A sum of squares for a multi-spin Ising model in a transverse field on a star with four arms

Each site has a spin ½ with Pauli matrices X, Y, Z, and a string is a product of these. Enclose the lowest eigenvalue E₀ of
  (a) H = 3Z₁Z₃Z₄ + 3Z₁Z₄Z₅ + 3Z₁Z₂Z₃ + 3Z₁Z₂Z₅ + 3Z₁Z₃Z₅ + 3Z₁Z₂Z₄ − 4X₁ − 4X₂ − 4X₃ − 4X₄ − 4X₅
  (b) H = Z₁Z₃Z₄ + Z₁Z₄Z₅ + Z₁Z₂Z₃ + Z₁Z₂Z₅ + Z₁Z₃Z₅ + Z₁Z₂Z₄ − 5X₁ − 5X₂ − 5X₃ − 5X₄ − 5X₅

Bounds are rounded outwards (lower ones down, upper ones up). Unless stated otherwise, percentages come from the rounded numbers as printed.

(a) Giving each term its own lowest eigenvalue, E₀ ≥ −38. The aim is to write the energy as a constant plus squares A†A, whose means cannot be negative. H is unchanged by the site permutations (2 3 4 5) and (2 3). Average the ground state over the group that these generate, and write ≃ between operators that then have equal means. Then H ≃ 18Z₁Z₂Z₃ − 4X₁ − 16X₂. In A†A, two strings with real coefficients leave a cross term only if they commute, and a relative factor i reverses that. Take
  A₁ = 10 + 4Z₁Z₂Z₃ + 2Z₁Z₂Z₄ − X₁ − 6X₂ − 2X₃ − 2iY₁Z₂Z₃ + 2iZ₁Y₂Z₅ + iY₁Z₃Z₅ − Z₂Z₃ − Z₂Z₄ + Z₃Z₄
    A₁†A₁ = 173 + 80Z₁Z₂Z₃ + 48Z₁Z₂Z₄ − 36X₁ − 120X₂ − 40X₃ − 22Z₂Z₃ − 22Z₂Z₄ + 38Z₃Z₄ + 16X₂Z₃Z₅ + 8X₁Z₂Z₅ − 12Z₁ − 12Z₁Z₃Z₄ − 8Z₁Z₂X₃Z₄ − 10X₁Z₃Z₄ + 8X₂Z₄Z₅ + 4X₁Z₂Z₃Z₄Z₅ + 12X₁X₂ + 4X₁X₃ − 4Y₁Y₂Z₅ + 2Z₁Z₃Z₅ + 2X₁Z₂Z₃ + 2X₁Z₂Z₄ + 24X₂X₃ + 24Y₁Y₂Z₃ + 24Z₁Z₂Z₅ − 12X₂Z₃Z₄ + 8Y₁Z₂Y₃ − 4Y₁Y₃Z₅ + 4Z₂X₃Z₄ − 8X₁X₂Z₃Z₅ − 4Z₂Z₅ − 4Z₁X₂Z₃Z₅ − 4Z₁X₂Z₄Z₅ ≃ 173 + 142Z₁Z₂Z₃ − 36X₁ − 160X₂ − 10Z₂Z₃ + 16Z₂Z₃X₄ + 2X₁Z₂Z₃ − 12Z₁ − 16Z₁Z₂Z₃X₄ + 4X₁Z₂Z₃Z₄Z₅ + 16X₁X₂ + 24Y₁Y₂Z₃ + 24X₂X₃ − 8X₁Z₂Z₃X₄
  A₂ = 3Z₁Z₂Z₃ − 4X₁ − 3X₄ + 6X₅ + 2iY₁ − iY₁Z₂Z₃ + 2iY₁Z₂Z₄ + 3iZ₁Z₃Y₄ + 2Z₂Z₅ + 2Z₃Z₅ + Z₂Z₃Z₄Z₅
    A₂†A₂ = 97 − 18Z₁Z₂Z₃X₄ + 36Z₁Z₂Z₃X₅ + 12X₁Z₂Z₃ − 6X₁ + 12X₁Z₃Z₄ + 12Z₁Z₃Z₅ + 12Z₁Z₂Z₅ + 6Z₁Z₄Z₅ + 24X₁X₄ − 48X₁X₅ + 16Z₁ − 8Z₁Z₂Z₃ + 16Z₁Z₂Z₄ − 24Y₁Z₃Y₄ − 16X₁Z₂Z₅ − 16X₁Z₃Z₅ − 8X₁Z₂Z₃Z₄Z₅ − 36X₄X₅ − 12Y₁Z₂Y₄ + 18Z₁Z₃Z₄ − 12Z₂X₄Z₅ − 12Z₃X₄Z₅ + 4Z₂Z₃ + 12Z₂Z₄ + 12X₁Z₂Z₃X₄ + 6Z₁Z₂X₄Z₅ ≃ 97 + 24Z₁Z₂Z₃X₄ − 8X₁Z₂Z₃ − 6X₁ + 56Z₁Z₂Z₃ − 24X₁X₂ + 16Z₁ − 36Y₁Y₂Z₃ − 8X₁Z₂Z₃Z₄Z₅ − 36X₂X₃ − 24Z₂Z₃X₄ + 16Z₂Z₃ + 12X₁Z₂Z₃X₄
Let W = 3A₁†A₁ + 2A₂†A₂, and compare it with the energy term by term:
operator | coefficient in W | in 30H
Z₁Z₂Z₃ | 3·142 + 2·56 = 538 | 540
X₁ | 3·(−36) + 2·(−6) = −120 | −120
X₂ | 3·(−160) = −480 | −480
Z₂Z₃ | 3·(−10) + 2·16 = 2 | 0
Z₂Z₃X₄ | 3·16 + 2·(−24) = 0 | 0
X₁Z₂Z₃ | 3·2 + 2·(−8) = −10 | 0
Z₁ | 3·(−12) + 2·16 = −4 | 0
Z₁Z₂Z₃X₄ | 3·(−16) + 2·24 = 0 | 0
X₁Z₂Z₃Z₄Z₅ | 3·4 + 2·(−8) = −4 | 0
X₁X₂ | 3·16 + 2·(−24) = 0 | 0
Y₁Y₂Z₃ | 3·24 + 2·(−36) = 0 | 0
X₂X₃ | 3·24 + 2·(−36) = 0 | 0
X₁Z₂Z₃X₄ | 3·(−8) + 2·12 = 0 | 0
1 | 3·173 + 2·97 = 713 | 0
So 30H ≃ W − 713 + 2Z₁Z₂Z₃ − 2Z₂Z₃ + 10X₁Z₂Z₃ + 4Z₁ + 4X₁Z₂Z₃Z₄Z₅. As ⟨W⟩ ≥ 0 and no string's mean exceeds 1 in size, E₀ ≥ (−713 − 2 − 2 − 10 − 4 − 4)/30 = −49/2 = −24.5.

For an upper bound, take these blocks side by side (unnormalized, with Z = 1 on ↑):
  |↑↑↑⟩ + |↑↑↓⟩ + |↑↓↑⟩ + |↑↓↓⟩ + |↓↑↑⟩ + 2|↓↑↓⟩ + 2|↓↓↑⟩ + 7|↓↓↓⟩ on sites 1, 3 and 4, with ⟨X₁⟩ = 12/31, ⟨Z₁⟩ = −27/31, ⟨X₃⟩ = ⟨X₄⟩ = 18/31, ⟨Z₁Z₃⟩ = ⟨Z₁Z₄⟩ = 24/31, ⟨Z₁Z₃Z₄⟩ = −21/31
  |↑↑⟩ + 2|↑↓⟩ + 2|↓↑⟩ + 7|↓↓⟩ on sites 2 and 5, with ⟨X₂⟩ = ⟨X₅⟩ = 16/29, ⟨Z₂⟩ = ⟨Z₅⟩ = −24/29, ⟨Z₂Z₅⟩ = 21/29
A term's mean is the product of its parts' means in the blocks. This gives ⟨H⟩ = 3·(−21/31) + 3·(24/31)·(−24/29) + 3·(24/31)·(−24/29) + 3·(−27/31)·(21/29) + 3·(24/31)·(−24/29) + 3·(24/31)·(−24/29) − 4·(12/31) − 4·(16/29) − 4·(18/31) − 4·(18/31) − 4·(16/29) ≤ −22.2202.

Hence −24.5 ≤ E₀ ≤ −22.2202, a gap of 10% of the trial energy's depth below the spectrum's mean (at 0). Numerically (uncertified) E₀ ≈ −23.5102, so the upper bound has 57% of the slack. Of the unrounded lower bound's slack in the ground state, in shares rounded to add up, the squares in turn hold 12%, 24%, and the leftover terms 64%.

(b) Term by term, E₀ ≥ −31. Average as before. Then H ≃ 6Z₁Z₂Z₃ − 5X₁ − 20X₂. Take
  A₁ = 10 + 3Z₁Z₃Z₄ − 10X₃
    A₁² = 209 + 60Z₁Z₃Z₄ − 200X₃ ≃ 209 + 60Z₁Z₂Z₃ − 200X₂
Let W = A₁²:
operator | in W | in 10H
Z₁Z₂Z₃ | 60 | 60
X₁ | 0 | −50
X₂ | −200 | −200
1 | 209 | 0
So 10H ≃ W − 209 − 50X₁. Thus E₀ ≥ (−209 − 50)/10 = −259/10 = −25.9.

For an upper bound, take the state with X₁ = X₂ = X₃ = X₄ = X₅ = 1. Only products of the fixed strings have nonzero means, so ⟨Z₁Z₃Z₄⟩ = ⟨Z₁Z₄Z₅⟩ = ⟨Z₁Z₂Z₃⟩ = ⟨Z₁Z₂Z₅⟩ = ⟨Z₁Z₃Z₅⟩ = ⟨Z₁Z₂Z₄⟩ = 0. This gives ⟨H⟩ = −5 − 5 − 5 − 5 − 5 = −25.

Hence −25.9 ≤ E₀ ≤ −25, a gap of 3.6% of the trial energy's depth below the spectrum's mean (at 0). Numerically E₀ ≈ −25.2052, so the lower bound has 77% of the slack.